Is there a gap in a qubit chain with the moves 001 ↔ 100 and 011 ↔ 101?

Each site of an infinite chain has the states |0⟩, |1⟩, and H = Σhᵢ, where hᵢ acts on 3 consecutive sites as P₁ + P₂ + P₃, with orthogonal projectors on
P₁: |001⟩ + |100⟩
P₂: |011⟩ + |101⟩
P₃: the span of |010⟩, |110⟩, |111⟩
Bound Δ, the infimum of the positive spectrum over all finite defects and domain walls between zero-energy states.

All bounds are rounded outwards (lower ones down, upper ones up). The percentage width comes from the printed bounds, as does the percentage after “at least”, which is rounded down.

The moves conserve the count N(1). Up to period 3, the repeating pattern on which no term acts is 0.

Upper bounds. H maps a finite defect in such patterns only to other shapes and positions of it, and any positive level among these is at least Δ (z is the Bloch phase per step, tried at ±1). A search of hundreds of defects for low levels gave this example:
- …000 1 000… only hops, in steps of 2. On it 2H = 4 + z + z⁻¹. At z = −1 this is 1.

On 4 sites, h₁+h₂ splits the strings on which it acts into connected classes:
0001 0100 (and 1 more with this spectrum): [[1,1], [1,3]]/2, characteristic polynomial 2x² − 4x + 1, eigenvalues (2 − √2)/2, (2 + √2)/2
0011 0101 1001 1100: [[2,1,1,0], [1,3,0,0], [1,0,2,1], [0,0,1,3]]/2, characteristic polynomial (x − 1)(x − 2)(2x² − 4x + 1), eigenvalues (2 − √2)/2, 1, (2 + √2)/2, 2
0110 1010: [[3,1], [1,3]]/2, eigenvalues 1, 2
0111 1011 1101: [[3,1,0], [1,2,1], [0,1,3]]/2, eigenvalues 1/2, 3/2, 2
1110 (and 1 more with this spectrum): 2

On 5 sites, h₁+h₂+h₃ has these lowest classes:
00001 00100 10000: [[1,1,0], [1,4,1], [0,1,1]]/2, characteristic polynomial (2x − 1)(2x² − 5x + 1), eigenvalues (5 − √17)/4, 1/2, (5 + √17)/4
00010 01000: [[3,1], [1,3]]/2, eigenvalues 1, 2
00011 00101 01001 01100 10001 10100: [[2,1,1,0,0,0], [1,4,0,0,1,0], [1,0,4,1,0,0], [0,0,1,4,0,1], [0,1,0,0,2,1], [0,0,0,1,1,4]]/2, characteristic polynomial (4x² − 12x + 7)(4x⁴ − 28x³ + 67x² − 62x + 17), eigenvalues 0.467, (3 − √2)/2, 1.39, (3 + √2)/2, …
00110 01010 10010 11000: [[4,1,1,0], [1,5,0,0], [1,0,4,1], [0,0,1,3]]/2, characteristic polynomial 8x⁴ − 64x³ + 184x² − 224x + 97, eigenvalues 1.08, 1.62, 2.38, 2.92
00111 01011 01101 10011 10101 11001 11100: [[4,1,0,1,0,0,0], [1,4,1,0,0,0,0], [0,1,4,0,1,0,0], [1,0,0,3,1,1,0], [0,0,1,1,4,0,0], [0,0,0,1,0,4,1], [0,0,0,0,0,1,5]]/2, characteristic polynomial (x − 3)(4x² − 12x + 7)(4x² − 14x + 11)(4x² − 18x + 19), eigenvalues (3 − √2)/2, (7 − √5)/4, (9 − √5)/4, (3 + √2)/2, …
01111 10111 11011 11101: [[5,1,0,0], [1,4,1,0], [0,1,4,1], [0,0,1,5]]/2, characteristic polynomial (x − 2)(x − 3)(2x² − 8x + 7), eigenvalues (4 − √2)/2, 2, (4 + √2)/2, 3

A short certificate, checked exactly, is M = 0.58{h₁,h₂} + 0.42{h₂,h₃} + {h₁,h₃} + ΣᵢΣ_P aᵢ(P) Pᵢ ≥ 0, where h = ΣP:
projector | a₁, a₂, a₃ | 1 − Σa
P₁ | 0.6, −0.5, 0.43 | 0.47
P₂ | −0.4, −0.55, 1.48 | 0.47
P₃ | −0.15, 0.5, 0.18 | 0.47
The anticommutators have total weight 1 at each distance up to 2, as in H², and farther terms commute and have products ≥ 0. So the translates of M add up to at most H² − 0.47H, and Δ ≥ 0.47.

Lower bounds. Let εₘ be the least nonzero level of m consecutive terms with open ends. Terms more than 2 apart commute, so their products are ≥ 0, and ‖h‖ ≤ 1. Squaring the block and adding its translates, as Knabe did, then gives Δ ≥ (mεₘ − 2²)/(m − 2), which no length below makes positive. More flexibly, a semidefinite program makes Σᵢⱼhᵢhⱼ/(m − |i − j|) − γΣhᵢ/m + Y⊗1 − 1⊗Y ≥ 0 on the block, where Y acts on the excited states of m − 1 terms, within each class of strings that they connect. Over all translates Y cancels and only distant products are missing, so H² ≥ γH and Δ ≥ γ.
m | largest matrix | εₘ ≥ | in the class of | unknowns in Y | γ | seconds
3 | 7 | 0.2192 | 00001 | 27 | 0.999999 | 0.04
4 | 13 | 0.3285 | 000001 | – | not run | <0.01
5 | 24 | 0.2928 | 0000001 | – | not run | <0.01
6 | 46 | 0.3327 | 00000001 | – | not run | 0.01
7 | 86 | 0.3192 | 000000001 | – | not run | 0.03
8 | 166 | 0.3332 | 0000000001 | – | not run | 0.06
9 | 314 | 0.3285 | 00000000001 | – | not run | 0.3

What mattered at m = 3. Each version of that inequality is limited by a worst block state (uncertified), whose products at distance 0, 1, … add up to about the best γ, in units of its energy. With Y = 0 it has 50, ≈0, 50% of its energy on successive terms, whereas Y forces equal shares.
version | % of its energy in the leading parts of h | products by distance | γ
Y = 0 | P₁: 100 | 1.000, ≈0, −1.500 | none
full | P₃: 100 | 1.000, ≈0, ≈0 | 0.999999

So 0.999999 ≤ Δ ≤ 1, a width of under 0.001% of the upper bound. The level ε₉ ≤ 0.3286, with 29, 16, 2, 3, ≈0, 3, 2, 16, 29% of its energy on successive terms, lies at least 67% below Δ: the ends put it inside the bulk gap.